A wire network of six cells at flux 1/2 per square

· · 1 ·
2 3 4 5
6 · · ·

Equal digits mark the unit squares of one cell, and thin wires follow the cells' outlines. With f = 1/2 flux quanta per square, bound the lowest eigenvalue λ of (−i d/ds − a)², where a is the vector potential along a wire and junctions are Kirchhoff. In a superconductor, λ sets the Little–Parks shift of Tc.

Bounds are rounded outwards (lower ones down, upper ones up). Percentages come from the printed bounds.

From the picture's lower left corner, the junctions are at A(1, 2), B(2, 2), C(3, 2), D(0, 1), E(1, 1), F(2, 1), G(3, 1). A ring of length P whose flux is δ from an integer costs at least (2πδ/P)². Share out each wire's kinetic energy among rings:

cells enclosed | wires | P | flux | level | share | share×level ≥
1 | BC BC′ | 4 | 1/2 | π²/16 | 1/2 | 0.308
2 | AD AE DE | 4 | 1/2 | π²/16 | 1/2 | 0.308
3 | AB AE BF EF | 4 | 1/2 | π²/16 | 1/2 | 0.308
4 | BC BF CG FG | 4 | 1/2 | π²/16 | 1/2 | 0.308
5 | CG CG′ | 4 | 1/2 | π²/16 | 1/2 | 0.308
6 | DE DE′ | 4 | 1/2 | π²/16 | 1/2 | 0.308

No wire's shares may exceed 1 in all, and each wire collects share×level from every ring through it. The phase θ is for later.

wire | cells beside it | ℓ | θ = 2πf∫x dy | share used | cost per probability
AB | 3 | 1 | 0 | 1/2 | 0.308
AD | 2 | 2 | 0 | 1/2 | 0.308
AE | 2, 3 | 1 | −π | 1 | 0.308 + 0.308 = 0.616
BC | 1, 4 | 1 | 0 | 1 | 0.308 + 0.308 = 0.616
BC′ | 1 | 3 | −π | 1/2 | 0.308
BF | 3, 4 | 1 | −2π | 1 | 0.308 + 0.308 = 0.616
CG | 4, 5 | 1 | −3π | 1 | 0.308 + 0.308 = 0.616
CG′ | 5 | 3 | −4π | 1/2 | 0.308
DE | 2, 6 | 1 | 0 | 1 | 0.308 + 0.308 = 0.616
DE′ | 6 | 3 | π | 1/2 | 0.308
EF | 3 | 1 | 0 | 1/2 | 0.308
FG | 4 | 1 | 0 | 1/2 | 0.308

The cheapest wire bounds the whole, so λ ≥ 0.308, set by AB, AD, BC′, CG′, DE′, EF and FG. From above, London's trial state has constant modulus. If its phase winds (0, 1, 0, 1, 0, 0) times around the cells, its loop currents 2πj obey Kirchhoff's equations, with lengths as resistances and winding − flux as the source:

4j₁ − j₄ = −1/2
4j₂ − j₃ − j₆ = 1 − 1/2
−j₂ + 4j₃ − j₄ = −1/2
−j₁ − j₃ + 4j₄ − j₅ = 1 − 1/2
−j₄ + 4j₅ = −1/2
−j₂ + 4j₆ = −1/2

Thus j ≈ (−0.11395, 0.07459, −0.09530, 0.04420, −0.11395, −0.10635), and Σj×(right side) ≈ 0.27417. Times 4π², over the total length 19, this gives λ ≤ 0.5697. The windings (0, 0, 1, 1, 0, 1) give the next-lowest value, 0.6386.

Solving on each wire gives an exact count. The levels below k² number Σ⌊kℓ/π⌋ plus the negative pivots of the Hermitian matrix with diagonal Σ cot kℓ and off-diagonals −Σexp(iθ)/sin kℓ.

Here every kℓ is below π, so only the pivots count.

k | pivots, A to G | count
0.6957 | 2.58, 2.08, 1.18, 0.216, 0.447, 0.946, 0.019 | 0
0.6958 | 2.58, 2.08, 1.18, 0.215, 0.437, 0.919, −0.013 | 1

The count gives 0.48399 ≤ λ ≤ 0.48414. The rings reach 64% of that upper bound, and London's exceeds it by 18%.

The three methods at this and other fields:

flux f | rings' bound, best shares | λ | London's bound | windings
1/12 | 0.0256 | 0.0389 to 0.0390 | 0.0392 | (0, 0, 0, 0, 0, 0)
1/6 | 0.101 | 0.154 to 0.155 | 0.157 | (0, 0, 0, 0, 0, 0)
1/4 | 0.170 | 0.302 to 0.303 | 0.352 | (0, 0, 0, 0, 0, 0)
1/3 | 0.138 | 0.392 to 0.393 | 0.473 | (0, 0, 0, 1, 0, 0)
5/12 | 0.239 | 0.439 to 0.440 | 0.502 | (0, 1, 0, 1, 0, 0)
1/2 | 0.308 | 0.48399 to 0.48414 | 0.570 | (0, 1, 0, 1, 0, 0)